Ground-state bootstrap of a soft mode with two components

On the whole of ℝ², with ħ = 1, H = ½(p_x² + p_y²) + V and
  V = 0.5(x² + y²) − 0.1(x² + y²)² − 2x²y² + 0.5(x² + y²)³ − 3xy.
Bound the ground energy E₀ on both sides.

Bounds, including derived ones, are rounded outwards (lower ones down, upper ones up). Widths and growth factors come from the printed numbers, and keep two significant digits.

Expanded, V = 0.5x⁶ + 1.5x⁴y² + 1.5x²y⁴ + 0.5y⁶ − 0.1x⁴ − 2.2x²y² − 0.1y⁴ + 0.5x² − 3xy + 0.5y². The ground state is invariant under (x, y) → (−x, −y) and (x, y) → (y, x). The partial derivatives of V are
  V_x = 3x⁵ + 6x³y² + 3xy⁴ − 0.4x³ − 4.4xy² + x − 3y
  V_y = 3x⁴y + 6x²y³ + 3y⁵ − 4.4x²y − 0.4y³ − 3x + y
Stationarity, ⟨[H, O]⟩ = 0, gives
  O = xp_x: ⟨p_x²⟩ = 3⟨x⁶⟩ + 6⟨x⁴y²⟩ + 3⟨x²y⁴⟩ − 0.4⟨x⁴⟩ − 4.4⟨x²y²⟩ + ⟨x²⟩ − 3⟨xy⟩
So E₀ = ⟨ε⟩, with ε = 2x⁶ + 6x⁴y² + 6x²y⁴ + 2y⁶ − 0.3x⁴ − 6.6x²y² − 0.3y⁴ + x² − 6xy + y².

Every state has ⟨O†O⟩ ≥ 0, and the ground state also has ⟨O†[H, O]⟩ ≥ 0, as O cannot lower its energy. For O = ∂_x + W, with a polynomial W, these are ⟨P⟩ ≥ 0 and ⟨N⟩ ≥ 0, where
  P = xV_x + W² − W_x, N = ½V_xx − 2WV_x + 0.5|∇W|², and likewise in the other variables.

From below:
  O = ∂_x + 1.1x − 1.1y + 0.71x³ + 0.28x²y + 0.09xy² + 0.4y³: P₁ = 3.5041x⁶ + 0.3976x⁵y + 6.2062x⁴y² + 0.6184x³y³ + 3.2321x²y⁴ + 0.072xy⁵ + 0.16y⁶ + 1.162x⁴ − 0.946x³y − 4.818x²y² + 0.682xy³ − 0.88y⁴ + 0.08x² − 5.98xy + 1.12y² − 1.1
  O = ∂_y − 1.1x + 1.1y + 0.4x³ + 0.09x²y + 0.28xy² + 0.71y³: P₂ = 0.16x⁶ + 0.072x⁵y + 3.2321x⁴y² + 0.6184x³y³ + 6.2062x²y⁴ + 0.3976xy⁵ + 3.5041y⁶ − 0.88x⁴ + 0.682x³y − 4.818x²y² − 0.946xy³ + 1.162y⁴ + 1.12x² − 5.98xy + 0.08y² − 1.1
  ε − 0.506P₁ − 0.506P₂ = 0.1459654x⁶ − 0.2376176x⁵y + 1.2242202x⁴y² − 0.6258208x³y³ + 1.2242202x²y⁴ − 0.2376176xy⁵ + 0.1459654y⁶ − 0.442692x⁴ + 0.133584x³y − 1.724184x²y² + 0.133584xy³ − 0.442692y⁴ + 0.3928x² + 0.05176xy + 0.3928y² + 1.1132
This equals 1.1132 + vᵀGv, where the positive pivots of G's Gaussian elimination show that it is a sum of squares:
  v = (y³, xy², x²y, x³, y, x), G = [0.1459654, −0.1188088, 0.285, −0.0664, −0.221346, 0.0454; −0.1188088, 0.6542202, −0.2465104, 0.285, 0.021392, −0.431; 0.285, −0.2465104, 0.6542202, −0.1188088, −0.431092, 0.021; −0.0664, 0.285, −0.1188088, 0.1459654, 0.045792, −0.221346; −0.221346, 0.021392, −0.431092, 0.045792, 0.3928, 0.02588; 0.0454, −0.431, 0.021, −0.221346, 0.02588, 0.3928], pivots ≈ 0.15, 0.56, 0.097, 0.017, 0.0043, 5.8×10⁻⁴
Hence E₀ ≥ 1.1132.

From above:
  O = ∂_x + 3.5x − 0.6y − 0.4x²y + 0.4y³: N₃ = 2.4x⁷y + 2.4x⁵y³ − 2.4x³y⁵ − 2.4xy⁷ − 21x⁶ + 3.28x⁵y − 42x⁴y² + 4x³y³ − 21x²y⁴ + 7.12xy⁵ + 10.38x⁴ + 0.32x³y + 37.24x²y² − 6.08xy³ + 4.62y⁴ − 7.36x² + 19.4xy − 6.52y² + 6.805
  O = ∂_y − 0.6x + 3.5y + 0.4x³ − 0.4xy²: N₄ = −2.4x⁷y − 2.4x⁵y³ + 2.4x³y⁵ + 2.4xy⁷ + 7.12x⁵y − 21x⁴y² + 4x³y³ − 42x²y⁴ + 3.28xy⁵ − 21y⁶ + 4.62x⁴ − 6.08x³y + 37.24x²y² + 0.32xy³ + 10.38y⁴ − 6.52x² + 19.4xy − 7.36y² + 6.805
  −ε − 0.15N₃ − 0.15N₄ = 1.15x⁶ − 1.56x⁵y + 3.45x⁴y² − 1.2x³y³ + 3.45x²y⁴ − 1.56xy⁵ + 1.15y⁶ − 1.95x⁴ + 0.864x³y − 4.572x²y² + 0.864xy³ − 1.95y⁴ + 1.082x² + 0.18xy + 1.082y² − 2.0415
This equals −2.0415 + vᵀGv:
  v = (y³, xy², x²y, x³, y, x), G = [1.15, −0.78, 0.801, 0.15, −0.975, 0.01; −0.78, 1.848, −0.75, 0.801, 0.422, −1.14; 0.801, −0.75, 1.848, −0.78, −1.146, 0.422; 0.15, 0.801, −0.78, 1.15, 0.01, −0.975; −0.975, 0.422, −1.146, 0.01, 1.082, 0.09; 0.01, −1.14, 0.422, −0.975, 0.09, 1.082], pivots ≈ 1.2, 1.3, 1.3, 0.074, 0.0095, 0.0045
Hence E₀ ≤ 2.0415.

Give weight 1 to x and y and weight 3 to each momentum. Both conditions, for all O up to a total weight, and stationarity, for products of two such O, form a semidefinite program in the moments. Its least and greatest ⟨H⟩ bound E₀, and its duals are checked exactly. The width between the bounds is relative to the zero-point energy, E₀ − min V ≈ 2.42.

constraints | free moments | lower | upper | width | seconds
⟨V⟩ with position moments only | 9 | −1.2157 | none | — | 0.01
weight 3, without ⟨O†[H, O]⟩ ≥ 0 | 9 | 1.130 | none | — | 0.02
weight 3 (12 operators) | 12 | 1.130 | 1.86 | 0.30 | 0.04
weight 4 (21 operators) | 21 | 1.164 | 1.268 | 0.043 | 0.07
weight 5 (33 operators) | 31 | 1.2059 | 1.222 | 0.0067 | 0.1
weight 6 (51 operators) | 42 | 1.20855 | 1.20910 | 2.3×10⁻⁴ | 0.4
weight 7 (75 operators) | 57 | 1.20871911 | 1.20872014 | 4.3×10⁻⁷ | 1
weight 8 (105 operators) | 75 | 1.20871953 | 1.20871955 | 8.3×10⁻⁹ | 2

Trial states give E₀ ≤ 1.40 (Hartree product) and E₀ ≤ 1.20871955 (44 oscillator states a variable). The bootstrap's upper bound passes the first at weight 4.

With constraints left out at weight 6, each bound's distance from the opposite end of the best interval, [1.20871953, 1.20871955], grows by the factor in brackets:

restriction | lower | upper
momenta appear in no product | 1.197 (×69) | 1.78 (×1500)
no product of two momenta | 1.20846 (×1.5) | 1.20952 (×2.1)
⟨O†O⟩ only without momenta | 1.171 (×220) | 1.298 (×230)
⟨O†[H, O]⟩ ≥ 0 only to weight 5, stationarity kept | 1.20834 (×2.2) | 1.20939 (×1.8)
⟨O†O⟩ only to weight 5 | 1.20839 (×1.9) | 1.2144 (×15)

The same constraints bound other means. The further columns are uncertified.

mean of | certified at weight 6 | a loose optimum at weight 3, without ⟨O†[H, O]⟩ ≥ 0 | Hartree product state
x² | [0.32213, 0.32276] | 0.31 | 0.27
xy | [0.13004, 0.13077] | 0.11 | 0 within 10⁻⁴
x⁴ | [0.25563, 0.25626] | 0.27 | 0.19
p_x² | [1.0133, 1.0146] | 0.94 | 0.96

The covariance of x and y is in [0.13004, 0.13077], so they are correlated. The variance of x is at least 0.322, so the dipole sum rule makes its polarizability at least 4 × 0.322² ≥ 0.414. The harmonic approximation min V + ½Σω, with min V ≈ −1.216 and ω ≈ 3.35, 3.78, gives 2.349, which is provably too high.